# A lower bound for every wave function made of electron pairs in fixed orbitals: 4 electrons in 4 orbitals of propiolactone with its O1–C2 bond stretched to 1.40 Å

Propiolactone (C₃H₄O₂, SMILES O=C1CCO1, with its heavy atoms numbered from the left), with its O1–C2 bond stretched from 1.19 to 1.40 Å. Bond lengths in Å: C2–C3 1.52. We keep 4 electrons in 4 localized RHF/6-31G orbitals, and freeze the other 34. Filled in the mean field: 1 = σ(C2–C3), 2 = p(O5). Empty: 3 = π*(O1–C2), 4 = σ*(C2–C3).

H = Σ h_pq E_pq + ½ Σ (pq|rs) (E_pq E_rs − δ_qr E_ps), where E_pq = a†_p↑ a_q↑ + a†_p↓ a_q↓. It is defined by these rounded integrals, in units of 10 millihartree, with h_pq = h_qp and (pq|rs) = (qp|rs) = (rs|pq). Any others are zero.
h11 = −216, h22 = −191, h33 = −137, h44 = −118, h14 = −11, h23 = −4
(11|11) = 70, (11|22) = 31, (11|33) = 45, (11|44) = 63, (22|22) = 70, (22|33) = 37, (22|44) = 31, (33|33) = 53, (33|44) = 43, (44|44) = 61
(13|13) = 3, (14|14) = 15, (23|23) = 6, (34|34) = 3
(11|14) = 3, (11|23) = −5, (22|14) = 4, (22|23) = 12, (33|14) = 11, (33|23) = −5, (44|14) = 1, (44|23) = −4
(12|13) = −1, (12|34) = −1, (13|24) = −1, (13|34) = 3, (14|23) = −2, (24|34) = −1

Proved bounds are rounded outwards, the gaps between them come from the printed numbers, and a number after “at most” is rounded up. Means, estimates and other approximate numbers below are rounded one at a time, so a list of them can miss its exact total in the last digit, and one that shows as zero may just be small.

Let E be the lowest energy of 4 electrons among states in which each of these orbitals is either empty or doubly occupied (seniority zero). They include perfect pairing, the antisymmetrized geminal power and pair coupled cluster in these orbitals, so a lower bound on E limits the expectation value of H in any of those wave functions.

## Pairs as hard-core bosons

Let b_p = a_p↓ a_p↑ and N_p = b_p†b_p, which is 0 or 1. The b of different orbitals commute, and b_p b_p† = 1 − N_p. On these states
H = Σ_p (2 h_pp + (pp|pp)) N_p + Σ_{p<q} (4 (pp|qq) − 2 K_pq) N_p N_q + Σ_{p<q} K_pq (b_p†b_q + b_q†b_p),
with K_pq = (pq|pq). Count departures from the mean-field state Φ by x_i = 1 − N_i for its filled orbitals and x_a = N_a for its empty ones. Then the first two sums are
D = −550 + 238 x1 + 188 x2 + 89 x3 + 171 x4 + 124 x1x2 − 174 x1x3 − 222 x1x4 − 136 x2x3 − 124 x2x4 + 166 x3x4

## A trial state

Moving a pair from i to a raises D by some Δ. If that were the only excitation, it would have the amplitude −t, with t = K/(Δ/2 + √(Δ²/4 + K²)), and would lower the energy by K t. These are the main ones.

| i → a | K | Δ | t | K t |
| --- | --- | --- | --- | --- |
| 1 → 3 | 3 | 153 | 0.020 | 0.06 |
| 1 → 4 | 15 | 187 | 0.080 | 1.20 |
| 2 → 3 | 6 | 141 | 0.042 | 0.25 |

Tuning the amplitudes numerically for the lowest energy gives
ψ = exp(−0.02 b3†b1 − 0.08 b4†b1 − 0.04 b3†b2) Φ.
Summing exactly over its 5 configurations gives ⟨x⟩ ≈ (0.007, 0.002, 0.002, 0.006). D has the mean −548.52 and the hops −2.97, both rounded up, so E ≤ −551.49.

## A nearly linear bound on D

The squares will need a positive multiple of each x, so first get rid of most of D's products. They are large, but they are nearly those of the square of the total charge. With y_i = −x_i and y_a = x_a, the sum Σ y is zero, so we may subtract (Σ λ_p y_p)(Σ y). That takes λ_p + λ_q from the coefficient of each y_p y_q, and λ_p from that of x_p, as x² = x. If every y_p y_q had the same coefficient, taking each λ to be half of it would remove them all. In general we tune the λ numerically for the best final bound, together with the bounds on the products that remain. That tuning allows the square of any combination of the b, or of the b†, and not only the simpler squares in the next section. Tuning the λ, with general squares and nothing rounded, reaches a lower bound of about −551.52 (computed, not proved). With
λ = (100, 32, 74, 92),
D = −550 + 138 x1 + 156 x2 + 15 x3 + 79 x4 − 8 x1x2 − 30 x1x4 − 30 x2x3
Drop the positive products. Bound each negative one by its own x, using x_p (1 − x_q) ≥ 0:
−8 x1x2 ≥ −8 x2, −30 x1x4 ≥ −30 x4, −30 x2x3 ≥ −30 x2
That leaves
D ≥ −550 + 138 x1 + 118 x2 + 15 x3 + 49 x4

## Squares that vanish to first order

To first order in its amplitudes, a state like ψ is annihilated by B_i = b_i† + Σ_a t_ia b_a† and by B_a = b_a + Σ_i t_ia b_i. Subtract Σ z_p B_p†B_p from H. That removes the hop between i and a exactly if t_ia = K_ia/(z_i + z_a). The squares of the B also contain z_p x_p + r_p (1 − x_p), where r_p = Σ_q z_q t_pq², which we round up, and the r are what lowers the bound. A hop c between two filled or two empty orbitals becomes a square when |c| (x_p + x_q) is added, so that is taken from the x too. The z should be as large as all this allows. Subtracting μ Σ y trades the filled orbitals' coefficients against the empty ones'. The numerically tuned value μ = −53 leaves room for
z = (85.5, 65, 65.2, 99.6)
B1 = b1† + (3/150.7) b3† + (15/185.1) b4†
B2 = b2† + (6/130.2) b3†
B3 = b3 + (3/150.7) b1 + (6/130.2) b2
B4 = b4 + (15/185.1) b1

The squares' cross terms also change the hops between two filled or two empty orbitals, to c = K_pq − Σ_s z_s t_ps t_qs. The table below adds up their unrounded sizes for each orbital, and rounds up. The c are about
−0.06 for 1–2, 2.86 for 3–4

| orbital | coefficient of x, with μ | z | r | sizes of its leftover hops | what is left |
| --- | --- | --- | --- | --- | --- |
| 1 | 85 | 85.5 | 0.68 | 0.06 | 0.12 |
| 2 | 65 | 65 | 0.139 | 0.06 | 0.079 |
| 3 | 68 | 65.2 | 0.172 | 2.87 | 0.102 |
| 4 | 102 | 99.6 | 0.562 | 2.87 | 0.092 |

No leftover is negative. Hence E ≥ −550 − 0.68 − 0.139 − 0.172 − 0.562 = −551.553.

The lower bound is at most 0.07 below the upper bound. Evaluating each nonnegative part in ψ shows where that slack lies.

| part | slack |
| --- | --- |
| the squares for the filled orbitals | 0.00 |
| the squares for the empty orbitals | 0.00 |
| the squares for the leftover hops | 0.03 |
| the products that were dropped or bounded | 0.01 |
| the leftover terms in x, and rounding | 0.00 |
| rounding of the total and of the rows above | 0.03 |

We also tried paying for the hop 3–4 with the square of B3 + B4, for an estimated gain of up to 0.037. But rounding the new amplitudes left small hops that cost about 0.015, and in all the bound rose by only about 0.019, so we stay with the simpler proof.

## Is the true ground state paired?

Now allow any state, and let E′ be the lowest energy of all. Diagonalizing numerically gives E′ ≈ −551.581. That is below the lower bound on E, which suggests that the answer is no, but isn't a proof.

For a proof we tried a short trial state, chosen from that ground state and limited to six configurations and 20 determinants, but it reaches only about −551.572, which is below the proved bound by too little to be worth writing out.

## Result

So, rounding outwards, −551.56 ≤ E ≤ −551.49 is proved for this Hamiltonian. The window is 0.07 wide (about 0.70 millihartree), against the 1.49 by which the upper bound lies below the mean-field determinant. Diagonalizing in floating point gives E ≈ −551.50, which isn't part of the proof.

# The same method for 6 electrons in 5 orbitals of fulminic acid with its C–N–O angle at 160°

Fulminic acid (CHNO, SMILES C#[N+][O-]), with its C–N–O angle set to 160°. Bond lengths in Å: C–N 1.15; N–O 1.18; C–H 1.04. We keep 6 electrons in 5 delocalized RHF/6-31G* orbitals, named by their main parts, and freeze the other 16. Filled in the mean field: 1 = σ(C–H), 2 = π(C–N) + p(O), 3 = π(C–N) − p(O). Empty: 4 = π*(C–N–O), 5 = σ*(C–H).

H = Σ h_pq E_pq + ½ Σ (pq|rs) (E_pq E_rs − δ_qr E_ps), where E_pq = a†_p↑ a_q↑ + a†_p↓ a_q↓. It is defined by these rounded integrals, in units of 10 millihartree, with h_pq = h_qp and (pq|rs) = (qp|rs) = (rs|pq). Any others are zero.
h11 = −269, h22 = −250, h33 = −223, h44 = −209, h55 = −163, h15 = −23, h23 = −11, h24 = 7, h34 = −7
(11|11) = 71, (11|22) = 27, (11|33) = 32, (11|44) = 40, (11|55) = 67, (22|22) = 52, (22|33) = 45, (22|44) = 48, (22|55) = 26, (33|33) = 46, (33|44) = 43, (33|55) = 30, (44|44) = 52, (44|55) = 38, (55|55) = 69
(12|12) = 1, (13|13) = 2, (14|14) = 3, (15|15) = 16, (23|23) = 14, (24|24) = 11, (34|34) = 12, (35|35) = 1, (45|45) = 2
(11|15) = 3, (11|23) = 10, (11|24) = 4, (11|34) = 13, (22|15) = 5, (22|23) = −3, (22|24) = −7, (22|34) = −8, (33|15) = 6, (33|23) = −5, (33|24) = 2, (33|34) = −5, (44|15) = 8, (44|23) = 6, (44|24) = −6, (44|34) = 1, (55|15) = −2, (55|23) = 9, (55|24) = 4, (55|34) = 12
(12|13) = 1, (12|14) = 1, (12|35) = 1, (12|45) = 1, (13|14) = 2, (13|25) = 1, (13|35) = 1, (13|45) = 2, (14|25) = 1, (14|35) = 2, (14|45) = 2, (15|23) = 3, (15|24) = 1, (15|34) = 3, (23|24) = −4, (23|34) = 10, (24|34) = 3, (25|35) = 1, (25|45) = 1, (35|45) = 1

Let E be the lowest energy of 6 electrons among states in which each of these orbitals is either empty or doubly occupied (seniority zero).

## Pairs as hard-core bosons

On these states
H = Σ_p (2 h_pp + (pp|pp)) N_p + Σ_{p<q} (4 (pp|qq) − 2 K_pq) N_p N_q + Σ_{p<q} K_pq (b_p†b_q + b_q†b_p),
with K_pq = (pq|pq). Count departures from the mean-field state Φ by x_i = 1 − N_i for its filled orbitals and x_a = N_a for its empty ones. Then the first two sums are
D = −933 + 237 x1 + 190 x2 + 124 x3 + 106 x4 + 201 x5 + 106 x1x2 + 124 x1x3 − 154 x1x4 − 236 x1x5 + 152 x2x3 − 170 x2x4 − 104 x2x5 − 148 x3x4 − 118 x3x5 + 148 x4x5

## A trial state

| i → a | K | Δ | t | K t |
| --- | --- | --- | --- | --- |
| 1 → 4 | 3 | 189 | 0.016 | 0.05 |
| 1 → 5 | 16 | 202 | 0.079 | 1.26 |
| 2 → 4 | 11 | 126 | 0.0866 | 0.95 |
| 3 → 4 | 12 | 82 | 0.143 | 1.72 |
| 3 → 5 | 1 | 207 | 0.0048 | 0.00 |

Tuning the amplitudes numerically for the lowest energy gives
ψ = exp(−0.01 b4†b1 − 0.08 b5†b1 − 0.07 b4†b2 − 0.13 b4†b3) Φ.
Summing exactly over its 7 configurations gives ⟨x⟩ ≈ (0.006, 0.005, 0.017, 0.021, 0.006). D has the mean −929.737 and the hops −6.903, both rounded up, so E ≤ −936.64.

## A nearly linear bound on D

With y_i = −x_i and y_a = x_a, the sum Σ y is zero, so we may subtract (Σ λ_p y_p)(Σ y). Tuning the λ, with general squares and nothing rounded, reaches a lower bound of about −936.68 (computed, not proved). With
λ = (65, 45, 59, 89, 59),
D = −933 + 172 x1 + 145 x2 + 65 x3 + 17 x4 + 142 x5 − 4 x1x2 − 112 x1x5 + 48 x2x3 − 36 x2x4
Drop the positive products. Bound each negative one by its own x, using x_p (1 − x_q) ≥ 0:
−4 x1x2 ≥ −4 x2, −112 x1x5 ≥ −112 x5, −36 x2x4 ≥ −36 x2
That leaves
D ≥ −933 + 172 x1 + 105 x2 + 65 x3 + 17 x4 + 30 x5

## Squares that vanish to first order

Subtract Σ z_p B_p†B_p from H. That removes the hop between i and a exactly if t_ia = K_ia/(z_i + z_a). The numerically tuned value μ = −17 leaves room for
z = (152.4, 73.9, 33.8, 34.1, 46.2)
B1 = b1† + (3/186.5) b4† + (16/198.6) b5†
B2 = b2† + (11/108) b4†
B3 = b3† + (12/67.9) b4† + (1/80) b5†
B4 = b4 + (3/186.5) b1 + (11/108) b2 + (12/67.9) b3
B5 = b5 + (16/198.6) b1 + (1/80) b3

The squares' cross terms also change the hops between two filled or two empty orbitals, to c = K_pq − Σ_s z_s t_ps t_qs. The table below adds up their unrounded sizes for each orbital, and rounds up. The c are about
0.94 for 1–2, 1.86 for 1–3, 13.39 for 2–3, 1.73 for 4–5

| orbital | coefficient of x, with μ | z | r | sizes of its leftover hops | what is left |
| --- | --- | --- | --- | --- | --- |
| 1 | 155 | 152.4 | 0.309 | 2.81 | 0.099 |
| 2 | 88 | 73.9 | 0.354 | 14.34 | 0.114 |
| 3 | 48 | 33.8 | 1.073 | 15.25 | 0.023 |
| 4 | 34 | 34.1 | 1.862 | 1.73 | 0.032 |
| 5 | 47 | 46.2 | 0.995 | 1.73 | 0.065 |

No leftover is negative. Hence E ≥ −933 − 0.309 − 0.354 − 1.073 − 1.862 − 0.995 = −937.593.

The lower bound is at most 0.96 below the upper bound.

| part | slack |
| --- | --- |
| the squares for the filled orbitals | 0.16 |
| the squares for the empty orbitals | 0.14 |
| the squares for the leftover hops | 0.63 |
| the products that were dropped or bounded | 0.02 |
| the leftover terms in x, and rounding | 0.01 |

## Putting the other hops to work

A hop K between two filled or two empty orbitals was paid for by the plain square of b_p + b_q or its adjoint, which doesn't vanish on ψ. Use the square of B_p + B_q instead. It pays for part of the main hops as well, and should win back up to about K Σ_s (t_ps + t_qs)².

| hop | K | estimated gain |
| --- | --- | --- |
| 1–2 | 1 | 0.02 |
| 1–3 | 2 | 0.09 |
| 2–3 | 14 | 1.09 |
| 4–5 | 2 | 0.11 |

Do this for 1–3, 2–3 and 4–5, and skip any hop whose estimate is under 5% of the largest. So subtract Σ Z_pq B_p†B_q, where the matrix Z has z on its diagonal and these K off it, and is positive definite. The amplitudes must now solve Σ_j Z_ij t_ja + Σ_b t_ib Z_ba = K_ia, and r_p = Σ t_pq Z_qs t_sp. With μ = −24, take
z = (147.2, 79.8, 41.1, 42.2, 54.6)
B1 = b1† + 0.0136 b4† + 0.0791 b5†
B2 = b2† + 0.0752 b4† − 0.0018 b5†
B3 = b3† + 0.1309 b4† + 0.0063 b5†
B4 = b4 + 0.0136 b1 + 0.0752 b2 + 0.1309 b3
B5 = b5 + 0.0791 b1 − 0.0018 b2 + 0.0063 b3

The squares' cross terms also change the hops between two filled or two empty orbitals, to c = K_pq − Z_pq − Σ t_ps Z_su t_uq. The table below adds up their unrounded sizes for each orbital, and rounds up. The c are about
0.95 for 1–2, −0.12 for 1–3, −0.42 for 2–3, −0.21 for 4–5

| orbital | coefficient of x, with μ | z | r | sizes of its leftover hops | what is left |
| --- | --- | --- | --- | --- | --- |
| 1 | 148 | 147.2 | 0.354 | 1.08 | 0.074 |
| 2 | 81 | 79.8 | 0.239 | 1.37 | 0.069 |
| 3 | 41 | 41.1 | 0.729 | 0.54 | 0.089 |
| 4 | 41 | 42.2 | 1.466 | 0.21 | 0.056 |
| 5 | 54 | 54.6 | 0.925 | 0.21 | 0.115 |

No leftover is negative. Rounding the amplitudes leaves hops between filled and empty orbitals whose sizes add up to at most 0.019. Hence E ≥ −933 − 0.354 − 0.239 − 0.729 − 1.466 − 0.925 − 0.019 = −936.732.

The lower bound is at most 0.10 below the upper bound.

| part | slack |
| --- | --- |
| the squares for the filled orbitals | 0.01 |
| the squares for the empty orbitals | 0.02 |
| the squares for the leftover hops | 0.02 |
| the products that were dropped or bounded | 0.02 |
| the leftover terms in x, and rounding | 0.03 |

## Testing a natural-orbital functional

Piris's functional PNOF7 prescribes the means of x_p x_q and b_p†b_q directly, without a wave function. Pair the orbitals as 1–5 and 3–4, and let φ_p = √(⟨x_p⟩(1 − ⟨x_p⟩)). The two orbitals of a pair are excited together, with ⟨b_i†b_a⟩ = −φ_i. Orbitals of different pairs are excited independently, and yet have ⟨b_p†b_q⟩ = −φ_p φ_q. With ⟨x⟩ = 0.007 and 0.022 for the pairs, which is near its minimum, and 0 for any other orbital, its energy is about −936.17. That is above the proved bound, so this test doesn't rule these means out.

## Is the true ground state paired?

Now allow any state, and let E′ be the lowest energy of all. Diagonalizing numerically gives E′ ≈ −937.591. That is below the lower bound on E, which suggests that the answer is no, but isn't a proof.

H is small enough to diagonalize numerically, so we use the ground state and its energy to choose a short trial state, allowing up to six configurations and 20 determinants in all. For an upper bound, mix these configurations, where |2↑↓20⟩ means a†_1↑ a†_1↓ a†_2↑ a†_3↓ a†_4↑ a†_4↓ acting on the vacuum, and so on:
φ1 = |22200⟩
φ2 = |22020⟩
φ3 = |02202⟩
φ4 = |20220⟩
φ5 = |2↑↓20⟩ − |2↓↑20⟩
φ6 = |↑2↓↑↓⟩ − |↑2↓↓↑⟩ − |↓2↑↑↓⟩ + |↓2↑↓↑⟩
The determinant |22200⟩ has the energy −2·269 − 2·250 − 2·223 + 71 + 52 + 46 + 4·27 + 4·32 + 4·45 − 2·1 − 2·2 − 2·14 = −933. By the Slater–Condon rules, the lower triangle of ⟨φi|H + 933|φj⟩ is
φ1: 0
φ2: 12, 82
φ3: 16, 0, 202
φ4: 11, 14, 0, 126
φ5: −6, 28, 0, 24, 228
φ6: −10, 2, 2, 0, −2, 500
Take ψ′ = 50 φ1 − 7 φ2 − 4 φ3 − 4 φ4 + 3 φ5 + φ6. Then ⟨ψ′|H + 933|ψ′⟩ = −11206 and ⟨ψ′|ψ′⟩ = 2603, so E′ ≤ −933 − 11206/2603 ≤ −937.30.

That is below the bound on E, so every paired wave function in these orbitals misses the true energy by at least 0.56.

## Result

So, rounding outwards, −936.74 ≤ E ≤ −936.64 is proved for this Hamiltonian. The window is 0.10 wide (about 1.0 millihartree), against the 3.64 by which the upper bound lies below the mean-field determinant. Diagonalizing in floating point gives E ≈ −936.64, which isn't part of the proof.